O(4) quantum rotors on the plaquette square lattice

Each site of the infinite plaquette square lattice (disjoint 2×2 plaquettes, joined by link bonds) has a unit vector n with 4 components, whose squared angular momentum L² has levels l(l + 2). A site has 2 plaquette bonds and 2 link bonds.
H = ½ Σ L_i² − 8 Σ_plaquette n_i·n_j − 4 Σ_link n_i·n_j.
Bound the ground-state energy per site, e.

Bounds are rounded outwards (lower ones down, upper ones up). Gaps come from the printed bounds.

Write the coupling as −12n·γn, where the matrix γ has 1/3 on plaquette bonds and 1/6 on link bonds. Then −1 ≤ γ ≤ 1, and dropping L² gives e ≥ −12. Next give each bond the share |γ_ij| of its ends' kinetic energy. Its ground state is rotation invariant, and there it is |γ_ij| times the pendulum L² − 24 cos θ, with cos θ = n_i·n_j, which is tridiagonal on the zonal harmonics C_l, since cos θ C_l = ((l + 2)C_(l+1) + l C_(l−1))/(2l + 2). Its off-diagonal entries are negative, so putting any positive numbers in place of the C_l bounds it by the least ratio of a row's value to its C_l. Successive ratios C_l/C_(l−1) = 0.622, 0.461, 0.349, 0.275, 0.279, 1, 1, … give at least −14.95. The shares add up to ½ per site, so e ≥ −7.475.

Completing a square gives L_i² ≥ div F_i − F_i² for any tangent field F_i. For a matrix B = b(γ), let F_i be the part of (Bn)_i tangent to the sphere, and s = n_i·(Bn)_i. Then L_i² ≥ 3(B_ii − s) + s² − (Bn)_i², and s² − 3s ≥ −9/4. What is left of H is a quadratic form in unit vectors, which its extreme eigenvalue bounds, so
e ≥ (3/2) tr b − 9/8 − ½ max(b² + 24γ),
with the trace taken per site and the maximum over −1 ≤ γ ≤ 1. Closed walks, with steps u = 1/3 and v = 1/6, give tr γ² = 2u² + 2v² = 5/18, tr γ⁴ = 8u⁴ + 20u²v² + 8v⁴ = 1/6 and tr γ⁶ = 32u⁶ + 168u⁴v² + 168u²v⁴ + 32v⁶ = 85/729, while tr γ = tr γ³ = tr γ⁵ = 0.
b = 3.92 − 3.06γ has tr b = 3.92 and b² + 24γ = 15.3664 + 0.0096γ + 9.3636γ² ≤ 24.74, so e ≥ −7.615.
b = 4.84 − 2.97γ − 1.45γ² has tr b ≈ 4.43722 and b² + 24γ = 23.4256 − 4.7496γ − 5.2151γ² + 8.613γ³ + 2.1025γ⁴ ≤ 24.177, so e ≥ −6.558.
b = 4.91 − 2.44γ − 1.29γ² − 0.87γ³ has tr b ≈ 4.55167 and b² + 24γ = 24.1081 + 0.0392γ − 6.7142γ² − 2.2482γ³ + 5.9097γ⁴ + 2.2446γ⁵ + 0.7569γ⁶ ≤ 24.109, so e ≥ −6.352.
The spherical model's b = √(24 − 24γ) has tr b ≥ 4.6671 by Gauss quadrature, so e ≥ −6.125, which is the spin-wave energy less 9/8.

From above, independent rotors with |ψ|² = exp(κ cos θ) have ⟨cos θ⟩ = m(κ) = I₂(κ)/I₁(κ) and energy (3/8)κm − 12m². At κ = 8.7, m = 0.8332 and e ≤ −5.612. The bound from a Jastrow state, |ψ|² = exp(−0.28 × potential energy), is only −2.071. If |ψ|² is the distribution of the directions of correlated Gaussian vectors, the bound is only −4.786.

The table collects the lower bounds, by the degree of b. Gaps to −5.612 are relative to the best trial state's |e|, 5.612.
method | e ≥ | gap | seconds
single bonds | −7.475 | 33% | –
degree 1 | −7.615 | 36% | 0.006
degree 2 | −6.558 | 17% | 0.006
degree 3 | −6.352 | 13% | 0.006
degree 5 | −6.211 | 11% | 0.01
degree 8 | −6.149 | 9.6% | 0.05
square root | −6.125 | 9.1% | 0.09
So −6.125 ≤ e ≤ −5.612. Second-order perturbation theory gives −(64 + 16)/12 ≈ −6.667, below the proved floor. Spin waves give −12 + 3/2 × 4.667 ≈ −5.00, above a trial state.

With the coupling scaled, and the better lower bound's gap relative to the size of the upper bound:
factor | e ≥ (bonds) | e ≥ (square root) | e ≤ | state | gap
1/8 | −0.332 | −0.146 | −0.091 | Jastrow | 60%
1/4 | −1.072 | −0.625 | −0.356 | Gaussian | 76%
1/2 | −3.00 | −2.18 | −1.77 | product | 23%
2 | −17.34 | −15.23 | −14.55 | product | 4.7%
4 | −38.30 | −35.13 | −34.24 | product | 2.6%
16 | −172.01 | −165.13 | −163.54 | product | 0.97%